Raising a lower bound a few operators at a time: 6 electrons in 5 orbitals of the molecule NCC=C=O with its C3–C4 bond stretched to 2.55 Å

The molecule C₃H₅NO (SMILES NCC=C=O, with its heavy atoms numbered from the left), with its C3–C4 bond stretched from 1.29 to 2.55 Å. Bond lengths in Å: C4–O 1.17. We keep 6 electrons in 5 atom-centred combinations of RHF/6-31G* orbitals, and freeze the other 32. They are 1 = sp(C4), 2 = p(C4), 3 = p(O), 4 = p(C3), 5 = p′(C3).

Let a_p and b_p remove an up and a down electron from orbital p, and E_pq = a_p†a_q + b_p†b_q. Then H = Σ h_pq E_pq + ½ Σ (pq|rs) (E_pq E_rs − δ_qr E_ps) is defined by these rounded integrals, with h_pq = h_qp and (pq|rs) = (qp|rs) = (rs|pq). Any others are set to zero. That can drop small repulsion integrals, apart from their mean field, which we add to h. With that and the rounding, this H is only a model of the active space. Energies are in millihartree.
h11 = −2444, h22 = −2196, h33 = −2150, h44 = −1604, h55 = −1706, h12 = 1, h13 = −1, h14 = 9, h15 = −75, h23 = −160, h24 = −1, h25 = −3, h34 = 4, h35 = 1, h45 = 16
(11|11) = 666, (11|22) = 576, (11|33) = 317, (11|44) = 233, (11|55) = 273, (22|22) = 638, (22|33) = 388, (22|44) = 198, (22|55) = 224, (33|33) = 831, (33|44) = 141, (33|55) = 152, (44|44) = 538, (44|55) = 522, (55|55) = 647
(12|12) = 95, (13|13) = 2, (15|15) = 4, (23|23) = 7, (45|45) = 31
(11|15) = −3, (11|23) = −13, (11|24) = −5, (11|45) = −5, (22|15) = −4, (22|24) = −10, (22|45) = −3, (33|23) = −10, (33|24) = −6, (33|34) = 3, (44|15) = −13, (44|23) = −3, (44|24) = −2, (44|34) = 3, (44|45) = −3, (55|15) = −15, (55|23) = −4, (55|34) = 3, (55|45) = −3
(12|13) = −10, (12|45) = 5

E₀ is the lowest energy of this finite-basis H for 6 electrons with total spin 0. ⟨H⟩ is linear in the moments γ_pq = ⟨E_pq⟩ and Γ(pq|rs) = ⟨E_pq E_rs⟩ − δ_qr γ_ps, the spin-free one- and two-electron reduced density matrices (RDMs). As H is real, we can take the state to be real, with γ_pq = γ_qp and Γ(pq|rs) = Γ(rs|pq) = Γ(qp|sr). Minimizing ⟨H⟩ over all values of the moments that meet a chosen set of necessary conditions is a semidefinite program, and gives a lower bound (the variational 2-RDM method, or bootstrap).

Our operators are the excitations E_pq, the triplet excitations M_pq = √6 b_p†a_q, the singlet pairs S_pq = b_q a_p + b_p a_q, the triplet pairs T_pq = √6 a_q a_p, the hole pairs S† and T†, and c_p = √2 a_p and c†. The square roots only clear fractions. Averaging a state over all directions of its spin leaves γ and Γ unchanged, so we always do so, for trial states too. Then γ and Γ determine the averages of our operators' products. Normal ordering gives
⟨S_pq†S_rs⟩ = Γ(pr|qs) + Γ(ps|qr)
⟨T_pq†T_rs⟩ = Γ(pr|qs) − Γ(ps|qr)
For holes, add 2δ_pq w_rs + 2δ_rs w_pq − δ_ps w_rq − δ_rq w_ps to each Γ(pq|rs), where w = δ − γ.

The N-representability conditions that we impose are:
- Sum rules, two for the number of electrons and one for the total spin: Σ γ_pp = 6, Σ_r Γ(pq|rr) = 5γ_pq and Σ_r Γ(pr|rq) = −γ_pq.
- Box bounds: 0 ≤ γ_pp ≤ 2, 0 ≤ Γ(pp|qq) ≤ 4, and any other γ is within ±1 and Γ within ±2.
- ⟨A†A⟩ ≥ 0 for each single operator A above.
- The square O†O has ⟨O†O⟩ ≥ 0 for every real combination O of the operators in a chosen basis, so that their moment matrix ⟨A†B⟩ is positive semidefinite. It has a block for each type of operator, and the constant 1 counts as type E. Complete blocks give the P (S, T), Q (S†, T†) and G (E, M) conditions.

This H is small enough to diagonalize, so we do that first. To make a trial state, we take the main kets of the exact lowest state, and optimize and round their amplitudes. This trial state, which we don't normalize, gives an upper bound. In its kets, pq creates the singlet pair a_p†b_q† + a_q†b_p†, and pp creates a_p†b_p†.
ψ = 100|11 33 44⟩ + 71|11 23 44⟩ + 24|11 22 44⟩ − 19|11 33 55⟩ + 18|15 33 44⟩ + 16|15 23 44⟩ − 13|11 23 55⟩ + 12|11 24 33⟩ − 12|22 33 44⟩ − 7|11 22 34⟩ + 6|15 22 44⟩ + 6|15 24 33⟩ − 4|11 22 55⟩ − 4|15 22 34⟩ + 3|22 33 55⟩ + 2|23 44 55⟩ + 2|33 44 55⟩ + |12 35 44⟩ + |24 33 55⟩
Its energy is U ≈ −7934.086, and its correlation energy, counted from the determinant of its most occupied natural orbitals, is 32. The orbitals hold 1.91, 0.58, 1.46, 1.91 and 0.14 electrons. By the gap we mean U minus the lower bound, and by a gain or loss a rise or fall of the lower bound. We also solve with complete blocks beforehand, and use that bound and E₀ to judge our progress and decide when to stop.

We start with these operators in the basis:
Complete blocks: E, M
The bound is then −7960.08.

At each step we look for single operators or small groups that would rule out the current minimizer, and shortlist them, mainly by cheap estimates that use ψ. We try each candidate by solving again, and keep the one that raises the bound most per operator. Those that we show or work through are picked afterwards: the winner, and a sample that favours large gains and violations. Choices are made before rounding, and ties or very near ties are broken arbitrarily. Gains, losses and computed bounds follow from the rounded gaps, so a very small gain or loss shows as zero. Moments, matrix entries, weights and other diagnostics are each rounded from unrounded values, so they can disagree in the last digits, or show as zero when small. Numbers are computed in floating point unless they are called proved. Proved bounds are rounded outwards, and the windows between them come from the printed numbers, as do percentages. By the minimizer we mean the optimal moments, taken near their analytic centre if they aren't unique.

The dual solution is a certificate: it writes ⟨H⟩ as the bound plus nonnegative terms, such as weighted squares. A term's slack is its value in ψ, so the slacks add up to the gap and show where the bound, or ψ, falls short. In a tight certificate, an operator's square can therefore have a large weight only if the operator nearly annihilates ψ. A certificate's split into squares isn't unique, so squares that we quote in different places can come from different splits. If a square averages to −v at the minimizer, forcing it up to zero should raise the bound by about kv²/2, where k is its stiffness. A new operator often gains more than that, since it allows other squares too. One extra solve gives the stiffness of every square: 1/k = gᵀ(∇²Φ)⁻¹g, where g is the gradient of that average with respect to the independent moments, and Φ = −μ Σ log det is the interior-point solver's barrier, summed over the blocks and scalar inequalities, at the central path's point with μ = gap/200.

Step 1. The gap is 25.99. We try 22 candidates, and show 8.
(a) The minimizer has Γ(44|44) = 1.598 (1.89 in ψ), γ44 = 1.795, γ55 = 0.21, Γ(45|45) = −0.38 and Γ(55|55) = 0.06. For O = S44† + 0.2 S55†,
⟨O†O⟩ = [4 − 4γ44 + 2Γ(44|44)] + 0.04[4 − 4γ55 + 2Γ(55|55)] + 0.8Γ(45|45) = 0.016 + 0.131 − 0.304 = −0.157, against 0.003 in ψ.
Adding S44† and S55† would give the enlarged matrix the lowest eigenvalue −0.15, whose eigenvector's square has stiffness 360, which suggests a gain of 4.1. They gain 2.84.
(b) The minimizer has γ22 = 0.69 (0.58 in ψ) and γ23 = 0.78 (0.84 in ψ; coefficient −320 in ⟨H⟩, counting every term with this moment). For A = T12†, B = T13† and C = T25†,
⟨A†A⟩ = 6 − 3γ11 − 3γ22 + Γ(11|22) − Γ(12|21) = 0.21
⟨A†B⟩ = −3γ23 + Γ(11|23) − Γ(12|31) = −0.07, ⟨B†B⟩ = 6 − 3γ11 − 3γ33 + Γ(11|33) − Γ(13|31) = 0.15
⟨A†C⟩ = 3γ15 + Γ(12|25) − Γ(15|22) = 0.91, ⟨B†C⟩ = Γ(12|35) − Γ(15|32) = −0.62, ⟨C†C⟩ = 6 − 3γ22 − 3γ55 + Γ(22|55) − Γ(25|52) = 3.60
So O = A − 0.7B − 0.4C has ⟨O†O⟩ = −0.12, against 0.062 in ψ.
Adding T12†, T13† and T25† would give eigenvalue −0.080 and stiffness 1200, so we expect 3.8. They gain 3.27.
(c) The minimizer has Γ(33|33) = 0.917 (0.97 in ψ), Γ(23|33) = 0.635 (0.68 in ψ; coefficient −20 in ⟨H⟩), γ22 = 0.69, γ23 = 0.780, γ33 = 1.458, Γ(22|33) = 0.75 and Γ(23|32) = 0.32. For O = S33† + 0.3 S23†,
⟨O†O⟩ = [4 − 4γ33 + 2Γ(33|33)] + 0.09[2 − γ22 − γ33 + Γ(22|33) + Γ(23|32)] + 0.6[2Γ(23|33) − 2γ23] = 0.002 + 0.083 − 0.174 = −0.089, against 0.0019 in ψ.
Adding S23† and S33† would give eigenvalue −0.084 and stiffness 5600, so we expect 20. They gain 11.50.
Gains from other candidates: S11, S44 and S55 → 1.78; S11† and S33† → 8.23; S12† and S25† → 0.22; S33† and S34† → 0.28; T12†, T25† and T45† → 0.71.
We keep S23† and S33†. To see why S33† and S23† go together, note that S33†|11 22 44⟩ = −S23†|11 23 44⟩. These kets have amplitudes 24 and 71 in ψ, so they cancel in S33† + 0.34 S23†. Its square averages to 0.0003 in ψ, against 0.11 for S33† alone. The new certificate has S23† in the square of S33† + 0.31 S23†, with weight 171, and its cross terms with S23† supply −211 of the coefficient −320 of γ23 in ⟨H⟩.

Step 2. The gap is 14.49. We try 22 candidates.
Slack in each block or other part of the certificate, leaving out any that rounds to zero: single operators 1.2, E 7.7, M 5.4, S† 0.2.
Terms with most slack, taking at most one from each block: the square of E55 + 0.9 E44 + 0.37 E32 − 2.18 + … with weight 210 has 2.8; the square of M13 − 0.67 M12 − 0.35 M14 + 0.24 M53 + … with weight 23 has 1.9.
The off-diagonal moments that lower the minimizer's energy most, relative to ψ, are Γ(12|12) = −0.21 (−0.11 in ψ; coefficient 95 in ⟨H⟩), γ15 = 0.43 (0.37 in ψ; coefficient −150 in ⟨H⟩), Γ(12|21) = −0.59 (−0.54 in ψ; coefficient 95 in ⟨H⟩) and Γ(15|44) = 0.82 (0.73 in ψ; coefficient −26 in ⟨H⟩).
As a check, we then solve for each operator not yet in block S†, with these gains: S11† → 4.58; S12† → 0.00; S13† → 0.00; S14† → 0.00; S15† → 0.00; S22† → 1.59; S24† → 0.00; S25† → 0.00; S34† → 0.00; S35† → 0.00; S44† → 0.00; S45† → 0.00; S55† → 0.00.
The best of these is also the best of our candidates. We keep S11†, which puts a singlet pair into sp(C4). Note that S11†|22 33 44⟩ = −S23†|11 23 44⟩. These kets have amplitudes −12 and 71 in ψ, so they cancel in S11† − 0.17 S23†. Its square averages to 0.0048 in ψ, against 0.028 for S11† alone. The new certificate has S11† in the square of S11† + 0.26 S33† − 0.11 S23†, with weight 87.

Step 3. The gap is 9.91. We try 22 candidates, and show 9.
(a) The minimizer has Γ(45|45) = −0.375 (−0.33 in ψ; coefficient 31 in ⟨H⟩), Γ(44|44) = 1.69 (1.89 in ψ) and Γ(55|55) = 0.069. For O = S55 + 0.2 S44,
⟨O†O⟩ = 2Γ(55|55) + 0.08Γ(44|44) + 0.8Γ(45|45) = 0.138 + 0.135 − 0.300 = −0.027, against 0.015 in ψ.
Adding S44 and S55 would give eigenvalue −0.026 and stiffness 580, so we expect 0.20. They gain 0.23.
(b) The minimizer has γ22 = 0.65 (0.58 in ψ) and Γ(11|11) = 1.76 (1.83 in ψ). For A = S11†, B = S22† and C = S23†,
⟨A†A⟩ = 4 − 4γ11 + 2Γ(11|11) = 0.03
⟨A†B⟩ = 2Γ(12|12) = −0.293, ⟨B†B⟩ = 4 − 4γ22 + 2Γ(22|22) = 1.64
⟨A†C⟩ = 2Γ(12|13) = 0.171, ⟨B†C⟩ = −2γ23 + 2Γ(22|23) = −1.23, ⟨C†C⟩ = 2 − γ22 − γ33 + Γ(22|33) + Γ(23|32) = 0.90
So O = A + 0.8B + 0.8C has ⟨O†O⟩ = −0.11, against 0.025 in ψ.
Adding S22† would give eigenvalue −0.051 and stiffness 960, so we expect 1.2. It gains 1.37.
Gains from other candidates: S33, S44 and S55 → 0.34; S15† and S44† → 0.78; S34† → 0.15; S44† → 0.28; S44† and S55† → 1.70; S55† → 0.31; T12†, T13† and T25† → 0.55.
We keep S22†, which puts a singlet pair into p(C4). The operator S22† + 1.7 S23† puts an electron into the bonding combination of p(C4) and p(O), φ2 + 1.7φ3 (where φ_p is orbital p), which already holds 1.97 electrons. So its square averages to only 0.10 in ψ, against 1.8 for S22† alone. The new certificate has S22† in the square of S11† + 0.5 S23† + 0.46 S33† + 0.41 S22†, with weight 45, and its cross terms with S22† supply 75 of the coefficient 95 of Γ(12|12) in ⟨H⟩.

Step 4. The gap is 8.54. We try 22 candidates, and show 10.
(a) The minimizer has γ33 = 1.466 (1.459 in ψ) and Γ(13|53) = −0.033 (−0.006 in ψ; coefficient 0 in ⟨H⟩). For A = S33†, B = S23† and C = S15†,
⟨A†A⟩ = 4 − 4γ33 + 2Γ(33|33) = 0.092
⟨A†B⟩ = −2γ23 + 2Γ(23|33) = −0.286, ⟨B†B⟩ = 2 − γ22 − γ33 + Γ(22|33) + Γ(23|32) = 0.88
⟨A†C⟩ = 2Γ(13|53) = −0.067, ⟨B†C⟩ = Γ(12|53) + Γ(13|52) = 0.02, ⟨C†C⟩ = 2 − γ11 − γ55 + Γ(11|55) + Γ(15|51) = 0.23
So O = A + 0.3B + 0.2C has ⟨O†O⟩ = −0.016, against 0.0076 in ψ.
Adding S15† would give eigenvalue −0.013 and stiffness 810, so we expect 0.07. It gains 0.29.
(b) The minimizer has Γ(44|44) = 1.713 (1.89 in ψ), γ44 = 1.830, γ55 = 0.20, Γ(45|45) = −0.375 and Γ(55|55) = 0.07. For O = S44† + 0.2 S55†,
⟨O†O⟩ = [4 − 4γ44 + 2Γ(44|44)] + 0.04[4 − 4γ55 + 2Γ(55|55)] + 0.8Γ(45|45) = 0.106 + 0.134 − 0.300 = −0.060, against 0.0034 in ψ.
Adding S44† and S55† would give eigenvalue −0.10 and stiffness 84, so we expect 0.42. They gain 1.41, and separately they gain 0.24 and 0.25.
(c) The minimizer has Γ(35|35) = 0.076 (0.00 in ψ; coefficient 0 in ⟨H⟩), Γ(33|33) = 0.98, Γ(34|34) = −0.02 and Γ(55|55) = 0.072. For O = S55 + 0.2 S44 − 0.1 S33,
⟨O†O⟩ = 2Γ(55|55) + 0.08Γ(44|44) + 0.02Γ(33|33) + 0.8Γ(45|45) − 0.4Γ(35|35) − 0.08Γ(34|34) = 0.144 + 0.137 + 0.020 − 0.300 − 0.030 + 0.002 = −0.027, against 0.034 in ψ.
Adding S33, S44 and S55 would give eigenvalue −0.030 and stiffness 370, so we expect 0.17. They gain 0.24.
Gains from other candidates: S22, S44 and S55 → 0.19; S15† and S44† → 0.77; S24† → 0.08; S44† → 0.24; S55† → 0.25; T12†, T25† and T35† → 0.26; T15† and T23† → 0.22.
We keep S44† and S55†. Note that S44†|11 33 55⟩ = S55†|11 33 44⟩. These kets have amplitudes −19 and 100 in ψ, so they cancel in S44† + 0.19 S55†. Its square averages to 0.0026 in ψ, against 0.12 for S44† alone. The new certificate has S55† in the square of S44† + 0.58 S11† − 0.25 S33† + 0.22 S55† + …, with weight 17, and its cross terms with S55† supply 15 of the coefficient 31 of Γ(45|45) in ⟨H⟩.

Step 5. The gap is 7.13. We try 22 candidates, and show 10.
Slack by part: E 4.8, M 1.6, S† 0.7.
Terms with most slack: the square of E55 + 0.85 E44 − 0.19 E51 − 1.76 + … with weight 266 has 2.0; the square of M14 + 0.35 M25 − 0.21 M35 + 0.18 M41 + … with weight 14 has 0.6; the square of S11† + 0.31 S44† + 0.31 S33† + 0.29 S22† + … with weight 55 has 0.6.
(a) The minimizer has Γ(45|45) = −0.349 (−0.326 in ψ; coefficient 31 in ⟨H⟩), Γ(44|44) = 1.76 (1.89 in ψ), Γ(11|55) = 0.25, Γ(14|54) = 0.08, Γ(15|51) = 0.04, Γ(15|55) = 0.005 and Γ(55|55) = 0.0650. For O = S55 + 0.2 S44 − 0.1 S15,
⟨O†O⟩ = 2Γ(55|55) + 0.08Γ(44|44) + 0.01[Γ(11|55) + Γ(15|51)] + 0.8Γ(45|45) − 0.4Γ(15|55) − 0.08Γ(14|54) = 0.1300 + 0.1408 + 0.0029 − 0.2792 − 0.0020 − 0.0064 = −0.0139, against 0.0079 in ψ.
Adding S15, S44 and S55 would give eigenvalue −0.013 and stiffness 400, so we expect 0.03. They gain 0.04.
(b) The minimizer has γ15 = 0.42 (0.37 in ψ; coefficient −150 in ⟨H⟩) and Γ(11|11) = 1.76 (1.83 in ψ). For A = S11†, B = S15†, C = S33† and D = S55†,
⟨A†A⟩ = 4 − 4γ11 + 2Γ(11|11) = 0.039
⟨A†B⟩ = −2γ15 + 2Γ(11|15) = 0.003, ⟨B†B⟩ = 2 − γ11 − γ55 + Γ(11|55) + Γ(15|51) = 0.229
⟨A†C⟩ = 2Γ(13|13) = −0.060, ⟨B†C⟩ = 2Γ(13|53) = −0.036, ⟨C†C⟩ = 4 − 4γ33 + 2Γ(33|33) = 0.095
⟨A†D⟩ = 2Γ(15|15) = −0.047, ⟨B†D⟩ = −2γ15 + 2Γ(15|55) = −0.827, ⟨C†D⟩ = 2Γ(35|35) = 0.033, ⟨D†D⟩ = 4 − 4γ55 + 2Γ(55|55) = 3.36
So O = A + 0.8B + 0.8C + 0.2D has ⟨O†O⟩ = −0.029, against 0.026 in ψ.
Adding S15† would give eigenvalue −0.016 and stiffness 2200, so we expect 0.28. It gains 0.43.
Gains from other candidates: S12† and S13† → 0.51; S12† and S25† → 0.83; S12† and S35† → 0.81; S34† → 0.21; S45† → 0.00; T12†, T13† and T25† → 0.12; T12†, T25† and T45† → 0.28; T15† and T23† → 0.46.
We keep S15†, which puts a singlet pair into sp(C4) and p′(C3). Note that S15†|15 23 44⟩ = −S55†|11 23 44⟩ and S15†|12 35 44⟩ = 0.5 S55†|11 23 44⟩. In ψ, |15 23 44⟩, |12 35 44⟩ and |11 23 44⟩ have amplitudes 16, 1 and 71, so they cancel in S15† + 0.22 S55†. Its square averages to 0.022 in ψ, against 0.17 for S15† alone. The new certificate has S15† in the square of S33† + 0.87 S11† + 0.57 S15† + 0.24 S55† + …, with weight 25, and its cross terms with S15† supply −63 of the coefficient −150 of γ15 in ⟨H⟩.

Step 6. The gap is 6.70. We try 22 candidates, and show 6.
(a) The minimizer has Γ(45|45) = −0.361 (−0.33 in ψ; coefficient 31 in ⟨H⟩), Γ(44|44) = 1.77 (1.89 in ψ) and Γ(55|55) = 0.063. For O = S55 + 0.2 S44,
⟨O†O⟩ = 2Γ(55|55) + 0.08Γ(44|44) + 0.8Γ(45|45) = 0.126 + 0.142 − 0.289 = −0.021, against 0.015 in ψ.
Adding S44 and S55 would give eigenvalue −0.020 and stiffness 440, so we expect 0.09. They gain 0.10.
(b) The minimizer has Γ(11|11) = 1.77 (1.83 in ψ) and γ34 = −0.128 (−0.105 in ψ; coefficient 8 in ⟨H⟩). For A = S11†, B = S33† and C = S34†,
⟨A†A⟩ = 4 − 4γ11 + 2Γ(11|11) = 0.036
⟨A†B⟩ = 2Γ(13|13) = −0.056, ⟨B†B⟩ = 4 − 4γ33 + 2Γ(33|33) = 0.096
⟨A†C⟩ = 2Γ(13|14) = 0.000, ⟨B†C⟩ = −2γ34 + 2Γ(33|34) = 0.062, ⟨C†C⟩ = 2 − γ33 − γ44 + Γ(33|44) + Γ(34|43) = 0.07
So O = A + 0.9B − 0.6C has ⟨O†O⟩ = −0.029, against 0.013 in ψ.
Adding S34† would give eigenvalue −0.016 and stiffness 800, so we expect 0.10. It gains 0.23.
Gains from other candidates: S15, S44 and S55 → 0.16; S24† → 0.01; T15† and T23† → 0.45; T23† and T34† → 0.02.
We keep S34†, which puts a singlet pair into p(O) and p(C3). Since S34† puts an electron into the nearly full p(C3), it nearly annihilates ψ, and its square averages to only 0.029 there. The new certificate has S34† in the square of S11† + 0.58 S22† + 0.58 S23† − 0.21 S34† + …, with weight 33, and its cross terms with S34† supply −8.3 of the coefficient −12 of Γ(24|33) in ⟨H⟩.

Step 7. The gap is 6.47. We try 22 candidates, and show 8.
(a) The minimizer has Γ(45|45) = −0.357 (−0.326 in ψ; coefficient 31 in ⟨H⟩), Γ(44|44) = 1.77 (1.89 in ψ), Γ(11|55) = 0.25, Γ(14|54) = 0.08, Γ(15|51) = 0.04, Γ(15|55) = 0.003 and Γ(55|55) = 0.062. For O = S55 + 0.2 S44 − 0.1 S15,
⟨O†O⟩ = 2Γ(55|55) + 0.08Γ(44|44) + 0.01[Γ(11|55) + Γ(15|51)] + 0.8Γ(45|45) − 0.4Γ(15|55) − 0.08Γ(14|54) = 0.124 + 0.142 + 0.003 − 0.286 − 0.001 − 0.006 = −0.024, against 0.0079 in ψ.
Adding S15, S44 and S55 would give eigenvalue −0.024 and stiffness 410, so we expect 0.12. They gain 0.14.
(b) The minimizer has Γ(12|21) = −0.59 (−0.54 in ψ; coefficient 95 in ⟨H⟩) and γ22 = 0.62 (0.58 in ψ). For A = S12† and B = S25†,
⟨A†A⟩ = 2 − γ11 − γ22 + Γ(11|22) + Γ(12|21) = 0.021
⟨A†B⟩ = −γ15 + Γ(12|25) + Γ(15|22) = −0.218, ⟨B†B⟩ = 2 − γ22 − γ55 + Γ(22|55) + Γ(25|52) = 1.33
So O = A + 0.2B has ⟨O†O⟩ = −0.013, against 0.0018 in ψ.
Adding S12† and S25† would give eigenvalue −0.015 and stiffness 4000, so we expect 0.45. They gain 0.87, and separately they gain 0.01 and 0.00.
(c) The minimizer has Γ(33|44) = 2.69 (2.78 in ψ) and Γ(23|44) = 1.53 (1.62 in ψ; coefficient −6 in ⟨H⟩). For A = T34† and B = T24†,
⟨A†A⟩ = 6 − 3γ33 − 3γ44 + Γ(33|44) − Γ(34|43) = 0.044
⟨A†B⟩ = −3γ23 + Γ(23|44) − Γ(24|43) = −0.096, ⟨B†B⟩ = 6 − 3γ22 − 3γ44 + Γ(22|44) − Γ(24|42) = 0.174
So O = A + 0.5B has ⟨O†O⟩ = −0.0085, against 0.0047 in ψ.
Adding T24† and T34† would give eigenvalue −0.0074 and stiffness 540, so we expect 0.01. They gain 0.03.
Gains from other candidates: S22, S44 and S55 → 0.10; S24, S44 and S55 → 0.13; S44 and S55 → 0.09; S24† → 0.06; T15† and T23† → 0.36.
We keep S12† and S25†. Note that S12†|15 33 44⟩ = −S25†|11 33 44⟩. These kets have amplitudes 18 and 100 in ψ, so they cancel in S12† + 0.18 S25†. Its square averages to 0.0016 in ψ, against 0.047 for S12† alone. The new certificate has S25† in the square of S12† + 0.17 S25† + …, with weight 118, and its cross terms with S25† supply −40 of the coefficient −150 of γ15 in ⟨H⟩.

Step 8. The gap is 5.60. We try 21 candidates, and show 8.
Off the diagonal, the energy is lowered most by γ15 = 0.405 (0.374 in ψ; coefficient −150 in ⟨H⟩), Γ(12|21) = −0.571 (−0.540 in ψ; coefficient 95 in ⟨H⟩), Γ(12|12) = −0.119 (−0.106 in ψ; coefficient 95 in ⟨H⟩) and Γ(15|44) = 0.77 (0.73 in ψ; coefficient −26 in ⟨H⟩).
add | lowest eigenvector of the enlarged matrix | eigenvalue −v | eigenvector's square in ψ | k | kv²/2 | gain
S11, S22, S23, S33 | 0.7 S22 − 0.7 S23 + 0.3 S33 + 0.08 S11 | −0.036 | 0.0038 | 1000 | 0.65 | 0.91
S13† | 0.8 S12† + 0.5 S13† + 0.2 S11† + 0.2 S44† + … | −0.0023 | 0.0039 | 5400 | 0.01 | 0.06
S13†, S14†, S45† | 0.6 S45† + 0.6 S14† − 0.3 S13† − 0.3 S11† + … | −0.0078 | 0.0017 | 890 | 0.03 | 0.14
S14† | 0.8 S44† − 0.4 S14† − 0.3 S11† + 0.2 S55† + … | −0.0022 | 0.0032 | 1000 | <0.01 | 0.01
S24† | 0.6 S44† − 0.5 S11† − 0.4 S34† − 0.4 S24† + … | −0.0070 | 0.0044 | 1300 | 0.03 | 0.07
S35† | 0.9 S12† + 0.2 S11† − 0.2 S35† + 0.1 S44† + … | −0.0013 | 0.0043 | 19000 | 0.02 | 0.06
T12†, T13†, T25†, T45† | 0.8 T12† − 0.4 T13† − 0.3 T45† − 0.3 T25† | −0.016 | 0.0081 | 1500 | 0.19 | 0.24
T15†, T23† | 0.9 T23† + 0.4 T15† | −0.0062 | 0.0044 | 3500 | 0.07 | 0.20
We keep S11, S22, S23 and S33. The new certificate has S11 in the square of S23 − 0.92 S22 − 0.49 S33 − 0.12 S11, with weight 28, and its cross terms with S11 supply −13 of the coefficient −20 of Γ(12|13) in ⟨H⟩.

Step 9. The gap is 4.69. We try 22 candidates, and show 6.
Terms with most slack: the square of E55 + 0.92 E44 − 0.18 E51 − 1.98 + … with weight 251 has 1.0; the square of S11† + 0.31 S15† + 0.27 S33† + 0.21 S44† + … with weight 67 has 0.33.
add | eigenvector | −v | in ψ | k | kv²/2 | gain
S15 | 0.7 S23 − 0.6 S22 − 0.3 S33 + 0.2 S15 + … | −0.0034 | 0.0059 | 6800 | 0.04 | 0.11
S15, S44, S55 | 0.7 S55 − 0.4 S23 + 0.4 S22 − 0.3 S15 + … | −0.026 | 0.0052 | 150 | 0.05 | 0.21
S24† | 0.5 S24† − 0.5 S15† + 0.4 S11† − 0.4 S44† + … | −0.0092 | 0.0045 | 1700 | 0.07 | 0.13
S45† | 0.8 S12† + 0.6 S45† + 0.2 S25† − 0.1 S11† + … | −0.0043 | 0.00072 | 1500 | 0.01 | 0.04
T12†, T25†, T45† | 0.8 T12† − 0.6 T45† − 0.3 T25† | −0.016 | 0.0056 | 820 | 0.10 | 0.17
T15†, T23† | 0.9 T23† + 0.4 T15† | −0.0081 | 0.0051 | 3400 | 0.11 | 0.33
We keep T15† and T23†. Since T15† puts an electron into the nearly full sp(C4), it nearly annihilates ψ, and its square averages to only 0.037 there. The new certificate has T15† in the square of T23† + 0.17 T15†, with weight 104.

Step 10. The gap is 4.36. We try 25 candidates, and show 11.
(a) The minimizer has Γ(55|55) = 0.0572 (0.062 in ψ), Γ(45|45) = −0.334 (−0.326 in ψ; coefficient 31 in ⟨H⟩), Γ(44|44) = 1.85 (1.89 in ψ), Γ(11|55) = 0.22, Γ(14|54) = 0.07, Γ(15|51) = 0.04 and Γ(15|55) = 0.000. For O = S55 + 0.2 S44 − 0.1 S15,
⟨O†O⟩ = 2Γ(55|55) + 0.08Γ(44|44) + 0.01[Γ(11|55) + Γ(15|51)] + 0.8Γ(45|45) − 0.4Γ(15|55) − 0.08Γ(14|54) = 0.1144 + 0.1480 + 0.0026 − 0.2672 + 0.0000 − 0.0056 = −0.0078, against 0.0079 in ψ.
Adding S15, S44 and S55 would give eigenvalue −0.031 and stiffness 160, so we expect 0.08. They gain 0.20, and separately they gain 0.07, 0.03 and 0.01.
(b) The minimizer has Γ(24|44) = 0.21 (0.17 in ψ; coefficient −4 in ⟨H⟩) and Γ(44|44) = 1.85 (1.89 in ψ). For A = S15†, B = S44†, C = S24† and D = S55†,
⟨A†A⟩ = 2 − γ11 − γ55 + Γ(11|55) + Γ(15|51) = 0.209
⟨A†B⟩ = 2Γ(14|54) = 0.1456, ⟨B†B⟩ = 4 − 4γ44 + 2Γ(44|44) = 0.135
⟨A†C⟩ = Γ(12|54) + Γ(14|52) = 0.054, ⟨B†C⟩ = −2γ24 + 2Γ(24|44) = 0.013, ⟨C†C⟩ = 2 − γ22 − γ44 + Γ(22|44) + Γ(24|42) = 0.103
⟨A†D⟩ = −2γ15 + 2Γ(15|55) = −0.801, ⟨B†D⟩ = 2Γ(45|45) = −0.667, ⟨C†D⟩ = 2Γ(25|45) = −0.037, ⟨D†D⟩ = 4 − 4γ55 + 2Γ(55|55) = 3.450
So O = A + 0.9B − 0.5C + 0.4D has ⟨O†O⟩ = −0.014, against 0.020 in ψ.
Adding S24† would give eigenvalue −0.010 and stiffness 1600, so we expect 0.08. It gains 0.14.
Gains from other candidates: S15 → 0.07; S15 and S44 → 0.10; S44 → 0.03; S44 and S55 → 0.07; S55 → 0.01; S14† → 0.01; S45† → 0.01; T12†, T25† and T45† → 0.14; T24† → 0.04.
We keep S24†, which puts a singlet pair into p(C4) and p(C3). The new certificate has S24† in the square of S15† + 0.92 S44† − 0.46 S24† − 0.44 S11† + …, with weight 13.

Step 11. The gap is 4.22. We try 32 candidates, and show 10.
Slack by part: E 2.50, M 0.55, S 0.22, S† 0.92, T† 0.03.
(a) The minimizer has γ15 = 0.401 (0.374 in ψ; coefficient −150 in ⟨H⟩) and γ22 = 0.597 (0.579 in ψ). For A = T12†, B = T45†, C = T13† and D = T25†,
⟨A†A⟩ = 6 − 3γ11 − 3γ22 + Γ(11|22) − Γ(12|21) = 0.182
⟨A†B⟩ = Γ(14|25) − Γ(15|24) = −0.093, ⟨B†B⟩ = 6 − 3γ44 − 3γ55 + Γ(44|55) − Γ(45|54) = 0.104
⟨A†C⟩ = −3γ23 + Γ(11|23) − Γ(12|31) = −0.107, ⟨B†C⟩ = Γ(14|35) − Γ(15|34) = 0.069, ⟨C†C⟩ = 6 − 3γ11 − 3γ33 + Γ(11|33) − Γ(13|31) = 0.089
⟨A†D⟩ = 3γ15 + Γ(12|25) − Γ(15|22) = 0.837, ⟨B†D⟩ = −3γ24 + Γ(24|55) − Γ(25|54) = −0.552, ⟨C†D⟩ = Γ(12|35) − Γ(15|32) = −0.554, ⟨D†D⟩ = 6 − 3γ22 − 3γ55 + Γ(22|55) − Γ(25|52) = 3.89
So O = A − 0.7B − 0.6C − 0.4D has ⟨O†O⟩ = −0.041, against 0.013 in ψ.
Adding T12†, T13†, T25† and T45† would give eigenvalue −0.021 and stiffness 1500, so we expect 0.33. They gain 0.31.
(b) The minimizer has γ22 = 0.597 (0.579 in ψ). For A = T23† and B = T24†,
⟨A†A⟩ = 6 − 3γ22 − 3γ33 + Γ(22|33) − Γ(23|32) = 0.00064
⟨A†B⟩ = −3γ34 + Γ(22|34) − Γ(23|42) = −0.0126, ⟨B†B⟩ = 6 − 3γ22 − 3γ44 + Γ(22|44) − Γ(24|42) = 0.141
So O = A + 0.1B has ⟨O†O⟩ = −0.00047, against 0.0016 in ψ.
Adding T24† would give eigenvalue −0.0010 and stiffness 22000, so we expect 0.01. It gains 0.03.
(c) The minimizer has Γ(55|55) = 0.0585 (0.0620 in ψ), Γ(45|45) = −0.3327 (−0.326 in ψ; coefficient 31 in ⟨H⟩) and Γ(44|44) = 1.846 (1.89 in ψ). For O = S55 + 0.18 S44,
⟨O†O⟩ = 2Γ(55|55) + 0.0648Γ(44|44) + 0.72Γ(45|45) = 0.1170 + 0.1196 − 0.2395 = −0.0029, against 0.012 in ψ.
Adding S44 and S55 would give eigenvalue −0.019 and stiffness 110, so we expect 0.02. They gain 0.06, and separately they gain 0.04 and 0.00.
Gains from other candidates: S15 → 0.07; S15 and S44 → 0.13; S15, S44 and S55 → 0.19; S24, S44 and S55 → 0.07; S13† → 0.01; S13† and S45† → 0.09; T12†, T13† and T25† → 0.05.
We keep T12†, T13†, T25† and T45†.

With 21 operators added, the bound is −7938.00 and the gap is 3.91. We stop here to keep the program small.

To judge what completing one block would gain, we can add up kv²/2 over the negative eigenvectors that it would have at the last minimizer:
block | lowest eigenvalue | Σ kv²/2 | gain
S | −0.041 | 0.10 | 0.31
S† | −0.0076 | 0.04 | 0.12
T | 0.018 | 0 | 0.00
T† | −0.0052 | 0.05 | 0.13
Completing every block, which gives all of P, Q and G, would leave a gap of 3.17. Adding the T1 and T2 conditions as well, ⟨O†O + OO†⟩ ≥ 0 for every cubic O, would leave 0.482.

To see which of the first 10 choices still matter, we take each out of the final basis in turn:
operators | gain when added | loss if removed now
S23†, S33† | 11.50 | 5.44
S11† | 4.58 | 3.47
S22† | 1.37 | 0.87
S44†, S55† | 1.41 | 0.88
S15† | 0.43 | 0.29
S34† | 0.23 | 0.07
S12†, S25† | 0.87 | 0.97
S11, S22, S23, S33 | 0.91 | 1.21
T15†, T23† | 0.33 | 0.31
S24† | 0.14 | 0.16

The sum-of-squares certificate for the conditions that we chose, rounded to rational numbers and verified in exact arithmetic, proves E₀ ≥ −7938.00. These are some of its main squares:
weight | operator | slack
259 | E55 + 0.91 E44 + 0.2 E15 − 1.93 + … | 0.90
126 | S33† + 0.32 S23† + 0.07 S11† − 0.03 S34† + … | 0.07
93 | E32 − 0.83 E33 + 0.62 E22 + 0.35 + … | 0.25
49 | E13 − 0.64 E12 − 0.41 E31 − 0.4 E21 + … | 0.32
29 | S23 − 0.93 S22 − 0.49 S33 − 0.11 S11 | 0.22
8.8 | S23† + 0.71 S22† + 0.31 S44† + 0.25 S34† + … | 0.03

With the trial state, we have proved −7938.00 ≤ E₀ ≤ −7934.08, a window of 3.92, or 12% of ψ's correlation energy. Our earlier diagonalization gave E₀ ≈ −7934.55, so the lower bound is off by 3.45 and the upper by 0.47.